Proving the ground-state spin of a six-site cluster with eight bonds as a site energy varies

The six sites have one orbital each, and the eight bonds are 1–2–3–4, 5–6, 1–3, 1–4, 1–5 and 2–4. The Hamiltonian is H = −t Σ hᵢⱼ + U Σ nᵢ↑nᵢ↓, where hᵢⱼ = Σσ (c†ᵢσ cⱼσ + h.c.) hops along a bond. Here t = −1 and U = 6, so energies are in units of |t|.

Let H(λ) be this Hamiltonian with the energy of site 5 raised by λ. E(S) is the finite model's lowest energy with five electrons and total spin S. Which spin is lowest at each point of 1 ≤ λ ≤ 4?

Lower bounds are rounded down, intervals where the spin is proved are rounded inwards, and those that contain a crossing outwards. Percentages come from the printed intervals.

Values on a grid prove nothing in between, but each E is a minimum of functions linear in λ, and so is concave. It therefore lies above the chord through any two lower bounds, between their points, and below the straight line ⟨H(λ)⟩ of any one trial state, whose slope is that state's occupation of the shifted sites. The lower bounds below come from verified Cholesky factorizations (the numbers of multiplets are 210 for S = 1/2 and 84 for S = 3/2; 0.1 s in all), and the lines from the lowest state at each point, rounded upwards.

λ | E(1/2) ≥ | line above E(1/2) | E(3/2) ≥ | line above E(3/2) | other spins ≥
1 | −2.9220 | −3.6038 + 0.682λ | −3.1358 | −3.9036 + 0.7679λ | −2.1513
2 | −2.4799 | −3.0839 + 0.3021λ | −2.4862 | −3.5216 + 0.5178λ | −1.3028
2.03 | −2.4709 | −3.0733 + 0.2968λ | −2.4708 | −3.505 + 0.5096λ | −1.2807
2.5 | −2.3488 | −2.9149 + 0.2265λ | −2.2605 | −3.2312 + 0.3884λ | −0.9781
4 | −2.1125 | −2.5452 + 0.1082λ | −1.8773 | −2.5221 + 0.1613λ | −0.5214

The lines above E(1/2) from λ = 2.5 and 4 meet at λ ≈ 3.125, at a height of −2.2071. The nearest rival chord, under E(3/2), is at −2.1008 there and clears both ends too, so S = 1/2 on that whole interval. Between λ = 2.5 and 2.03, the chord under E(3/2) minus the line −2.9149 + 0.2265λ above E(1/2) goes from 0.08815 to −0.015695, which gives S = 1/2 from 2.5 down to 2.102. The points were chosen one at a time, each near the middle of a long stretch that was still open. Using every interval's chords and the lines from its two ends, they decide this much:

point added | proved | share of the range left open
1 and 4 | S = 3/2 on (1, 1.42); S = 1/2 on (3.25, 4) | 61%
2 | S = 3/2 on (1, 2.01); S = 1/2 on (2.81, 4) | 27%
2.5 | S = 3/2 on (1, 2.023); S = 1/2 on (2.044, 4) | 0.70%
2.03 | S = 3/2 on (1, 2.0281); S = 1/2 on (2.0301, 4) | 0.067%

The quartet and the doublet cross somewhere in 2.0281 ≤ λ ≤ 2.0301. At λ = 2.03 their lines' slopes are 0.5096 and 0.2968, so raising λ favours the doublet.